Bosons with pair hopping on the dimerized chain at filling 1

Each site of the infinite dimerized chain (odd and even bonds alternate) holds any number of bosons, n = b†b. A site has 1 odd bond and 1 even bond.
H = −Σ_odd K_ij − ½ Σ_even K_ij + Σ u_i, with K_ij = b_i†b_j + (3/2)b_i†²b_j² + h.c. and u = 4n(n − 1).
Bound e, the lowest energy per site at mean density ⟨n⟩ = 1.

Bounds and percentage ranges are rounded outwards (lower ends down, upper ends up). Gaps and other percentages come from the printed numbers.

Anderson's bound writes H as a sum of overlapping cluster Hamiltonians h, each at least its lowest level. Single bonds need no chemical potential here. Each h conserves N = Σ n, so small N can be diagonalized (levels at or near the minimum are rounded down, to certified floors). For the tail of large N, h is bounded by a sum of one-site floors, since K_ij ≤ κ_i + κ_j with κ = −½n + (3/2)n².
An odd bond has h = −K₁₂ + (2/3)(u₁ + u₂). On |1, 1⟩, |2, 0⟩ (symmetrized) it is [0, −2; −2, 7/3]. For N = 0…2 the lowest levels are 0, −1, −1.1488. For whole n the floor is (7/6)n² − (13/6)n ≥ n − 2 on each end, so h ≥ N − 4, which is at least −1 from N = 3 on.
An even bond has 1/2 times the h of an odd bond.
So e ≥ 1/2 × (−1.1488) + 1/2 × (−0.5744) ≥ −0.862.

For the star of bonds around a site, let h be 0.6u − 0.94n at the centre, plus 0.3u − 0.2n − 0.5K for its odd neighbour, plus 0.1u + 0.16n − 0.25K for its even neighbour. For N = 0…5 the lowest levels are 0, −1.228, −1.6459, −1.6458, −1.341, −0.821, and none is below −0.057 from there to N = 10. For whole n the floor is 1.275n² − 2.965n ≥ 0.3n − 1.99 on the centre, 0.45n² − 1.15n ≥ 0.3n − 1.1 on one tip and 0.025n² − 0.115n ≥ 0.3n − 1.72 on one tip, so h ≥ 0.3N − 4.81, which is at least −1.51 from N = 11 on. The stars add up to H with u replaced by u − 0.98n, so e ≥ 0.98 − 1.6459 ≥ −0.666.

Trial states bound e from above. The best Gutzwiller product of one-site states that was found has probabilities P(0), P(1), … ≈ 0.193, 0.648, 0.127, 0.029, 0.003, <0.001, … with |⟨b⟩| = 0.88. From its unrounded amplitudes, on-site energy 1.855 and hopping −2.072 give e ≤ −0.217. Products of clusters of 2 sites, holding all the odd bonds, give −0.366. Matrix-product states of bond dimension 2, 4, 8 and 12 give −0.380, −0.474, −0.500 and −0.501.

In the table, a cluster's bonds first have equal weights within a class, each with its share of its ends. Then each u, n and bond gets its own weight. The chemical potential is optimized for every entry. Sectors up to the listed N are certified one by one, on symmetric states, which hold the lowest level by Perron–Frobenius. An asterisk means that the tail's floor is reached, so a higher N could do better. Gaps from the reweighted bounds to −0.501 are relative to T = 1.39, the size of the hopping energy in the matrix-product state.
clusters | sites | N ≤ | states in the largest sector | e ≥ (equal) | e ≥ (reweighted) | gap | seconds
bonds | 2, 2 | 24 | 13 | −0.862 | −0.862 | 26% | 0.09
stars | 3 | 12 | 91 | −0.687 | −0.666* | 12% | 0.3
4 consecutive sites | 4, 4 | 16 | 489 | −0.624 | −0.595* | 6.8% | 1
5 consecutive sites | 5 | 19 | 8855 | −0.592 | −0.558* | 4.1% | 6
6 consecutive sites | 6, 6 | 23 | 49140 | −0.574 | −0.538* | 2.7% | 45
7 consecutive sites | 7 | 19 | 177100 | −0.562 | −0.529* | 2.0% | 370
8 consecutive sites | 8, 8 | 14 | 58200 | −0.556* | −0.531* | 2.2% | 26

For the 7 consecutive sites, leaving the weights of n, of u or of the bonds unoptimized gives −0.542, −0.559 or −0.555. With all weights free, also making equivalent sites agree on every P(n) up to n = 4 is inconclusive, as that search ended with a weaker bound. Thus −0.529 ≤ e ≤ −0.501, and the Gutzwiller bound is too high by 20% to 23% of T.

With the hopping scaled by s, using reweighted 4 consecutive sites:
s | e ≥ | Gutzwiller e ≤ | its largest |⟨b⟩|
1/4 | −0.022 | 0.000 | 0
1/2 | −0.099 (limited by the tail) | 0.000 | 0
3/4 | −0.266 (limited by the tail) | 0.000 | 0
5/4 | −1.132 | −0.861 | 0.97
As e is concave in s, the true hopping energy at s = 1 is at least (−1.132 + 0.501)/0.25 = −2.524 and at most (−0.501 + 0.266)/0.25 = −0.94.